Casimir bounds for Mn₄Cr₃ as a three-bladed propeller of triangles

Sites 1, 2, 3, 4 are Mn²⁺ (s = 5/2); sites 5, 6, 7 are Cr³⁺ (s = 3/2). H = Σ J Sᵢ·Sⱼ over 9 bonds (model values, cm⁻¹):
J = 6 on 6–7
J = 4 on 1–2, 1–3, 1–4, 1–5, 1–6, 1–7, 4–5
J = 2 on 2–3
Bound E₀, the lowest of its 82,944 energies, by splitting H into solvable pieces.

Bounds are rounded outwards (lower ones down, upper ones up). Gaps, the slack and its shares come from the printed numbers.

If H is a sum of pieces, E₀ is at least the sum of their lowest eigenvalues. S(A) sums the spins on the sites A, so S(A)² = Σ s(s+1) + 2Σ Sᵢ·Sⱼ. Two such spins of sizes a and b, coupled to c (written a ⊗ b → c), have S(A)·S(B) = [c(c+1) − a(a+1) − b(b+1)]/2. Images are under the 4 symmetries generated by (2 3) and (6 7).

Minimizing each bond, E₀ ≥ −3×4×(5/2)×(5/2 + 1) − 4×4×(3/2)×(5/2 + 1) − 2×(5/2)×(5/2 + 1) − 6×(3/2)×(3/2 + 1) = −229. That would need S₁·S(2…7) = −3×8.75 − 3×5.25 = −42, below its minimum −32.5.

A star is a site with some of its neighbours. A linear program shares the couplings among stars:
  S₁·S(2,3,4,5) ≥ −(5/2)×(9 + 1) = −25
  S₁·S(2,3,4,6) ≥ −(5/2)×(9 + 1) = −25; likewise S₁·S(2,3,4,7)
  S₂·S(1,3) ≥ −(5/2)×(5 + 1) = −15; likewise S₃·S(1,2)
  S₄·S(1,5) ≥ −(5/2)×(4 + 1) = −12.5
  3 S₅·S(1,4) ≥ −3×(3/2)×(5 + 1) = −27
  3 S₆·S(1,7) ≥ −3×(3/2)×(4 + 1) = −22.5; likewise S₇·S(1,6)
Pairs in several pieces get their full J: 4×1 = 4 on 1–2, 1–4; 3 + 1 = 4 on 1–5, 1–6, 4–5; 2×1 = 2 on 2–3; 2×3 = 6 on 6–7 (and pairs equivalent by symmetry). So E₀ ≥ −25 − 2×25 − 2×15 − 12.5 − 27 − 2×22.5 = −189.5. No weights do better: ⟨Sᵢ·Sⱼ⟩ = −7 on 1–2, 1–3; −7.25 on 1–4; −3.75 on 1–5, 1–6, 1–7, 6–7; −8 on 2–3; −5.25 on 4–5 obeys all such inequalities at this energy. But it makes S(1,2,3)² = 26.25 + 2×(−2×7 − 8) = −17.75, below its minimum 0.75.

Adding triangles:
  2 S₁·S(2,3) ≥ −2×(5/2)×(5 + 1) = −30
  S(1,2,3)² ≥ (1/2)×(3/2) = 0.75
  2 S(1,4,5)² ≥ 2×(1/2)×(3/2) = 1.5
  2 S(1,6,7)² ≥ 2×(1/2)×(3/2) = 1.5
  2 S₆·S₇ ≥ −2×(3/2)×(3/2 + 1) = −7.5
Pairs in several pieces get their full J: 2×2 = 4 on 1–2; 4 + 2 = 6 on 6–7. Subtract the squares' s(s+1) terms, 9×8.75 + 6×3.75 = 101.25. So E₀ ≥ −30 + 0.75 + 1.5 + 1.5 − 7.5 − 101.25 = −135.

S(A)², S(B)² and S(A)·S(B) commute, so mixed pieces are solvable too, bonded or not:
  4 S₁·S(2…7) + (96/151) S(2…7)² is least at 5/2 ⊗ 7 → 9/2: 4×(−20) + (96/151)×56 = −6704/151
  −(192/151) S(2,3)·S(4,5) + (39/151) S(2,3)² + (156/151) S(4,5)² is least at 5 ⊗ 3 → 8: −(192/151)×15 + (39/151)×30 + (156/151)×12 = 162/151
  −(192/151) S(2,3)·S(6,7) + (16/151) S(2,3)² + (240/151) S(6,7)² is least at 5 ⊗ 2 → 7: −(192/151)×10 + (16/151)×30 + (240/151)×6 = 0
  −(192/151) S(4,5)·S(6,7) + (50/151) S(4,5)² + (117/151) S(6,7)² is least at 4 ⊗ 3 → 7: −(192/151)×12 + (50/151)×20 + (117/151)×12 = 100/151
Pairs in several pieces get their full J: 192/151 + 78/151 + 32/151 = 2 on 2–3; 192/151 − 192/151 = 0 on 2–4, 2–5, 2–6, 4–6, 5–6; 312/151 + 192/151 + 100/151 = 4 on 4–5; 480/151 + 234/151 + 192/151 = 6 on 6–7. Subtract the squares' s(s+1) terms, 4×(35/4) + 8×(15/4) = 65. So E₀ ≥ −6704/151 + 162/151 + 100/151 − 65 = −16257/151.

Any state's mean energy bounds E₀ from above. A collinear state with 2, 3, 4, 6, 7 down frustrates 1–5, 2–3, 6–7 and gives −3×25 − 3×15 + 12.5 + 13.5 + 15 = −79. In a coupled state Sᵢ acts as gᵢS(A) (projection theorem), with g = 1 at first. Joining A to B adds the energy K times the product S(A)·S(B), where K = Σ J gᵢgⱼ over the bonds between them:
  Align S(2,3) to 5: g = 1/2, inner bonds 2×6.25 = 12.5.
  S₄ with S₅, 5/2 ⊗ 3/2 → 2: product (6 − 8.75 − 3.75)/2 = −3.25, K = 4, energy −13; g scales by (8.75 − 3.25)/6 = 11/12 and 1/12.
  S₆ with S₇, 3/2 ⊗ 3/2 → 1: product (2 − 3.75 − 3.75)/2 = −2.75, K = 6, energy −16.5; g scales by 1/2 and 1/2.
  S(2,3) with S(6,7), 5 ⊗ 1 → 6: product (42 − 30 − 2)/2 = 5, K = 0, energy 0; g scales by (30 + 5)/42 = 5/6 and 1/6.
  S(2,3,6,7) with S(4,5), 6 ⊗ 2 → 8: product (72 − 42 − 6)/2 = 12, K = 0, energy 0; g scales by (42 + 12)/72 = 3/4 and 1/4.
  S₁ with S(2…7), 5/2 ⊗ 8 → 11/2: product (35.75 − 8.75 − 72)/2 = −22.5, K = 2×4×(5/16) + 4×(11/48) + 4×(1/48) + 2×4×(1/16) = 4, energy −90.
So E₀ ≤ 12.5 − 13 − 16.5 − 90 = −107, with S = 11/2.

method | certified E₀ | relative gap to −107.00
9 bonds | ≥ −229.00 | 114%
+ 63 stars | ≥ −189.50 | 77%
+ 3 triangles | ≥ −135.00 | 26%
4 pieces as above | ≥ −107.67 | 0.63%
SDP, ⟨O†O⟩ ≥ 0 for O linear in the spins (12 moments, <0.1 s) | ≥ −129.17 | 21%
SDP, O quadratic (111 moments, <0.1 s) | ≥ −108.11 | 1.0%
collinear | ≤ −79.00 | 26%
coupled | ≤ −107.00 | 0
diagonalization (blocks ≤ 1224, 2 s) | −107.0001 to −106.9999 | <0.001%

Uncertified ⟨Sᵢ·Sⱼ⟩, averaged over images, in one of the degenerate ground states (coupled state in brackets): −5.71 (−7.03) on 1–2, −5.24 (−5.16) on 1–4, −0.48 (−0.47) on 1–5, −1.43 (−1.41) on 1–6, 1.25 (6.25) on 2–3, −3.25 (−3.25) on 4–5, −2.75 (−2.75) on 6–7. The last split's slack, −107 + 107.663 = 0.663, divides among its pieces by how far their means in that state (from unrounded correlations) exceed their minima:
piece | mean | minimum | share with images
−(192/151) S(4,5)·S(6,7) + (50/151) S(4,5)² + (117/151) S(6,7)² | 0.993 | 100/151 | 50%
−(192/151) S(2,3)·S(6,7) + (16/151) S(2,3)² + (240/151) S(6,7)² | 0.212 | 0 | 32%
−(192/151) S(2,3)·S(4,5) + (39/151) S(2,3)² + (156/151) S(4,5)² | 1.192 | 162/151 | 18%
4 S₁·S(2…7) + (96/151) S(2…7)² | −6704/151 | −6704/151 | 0%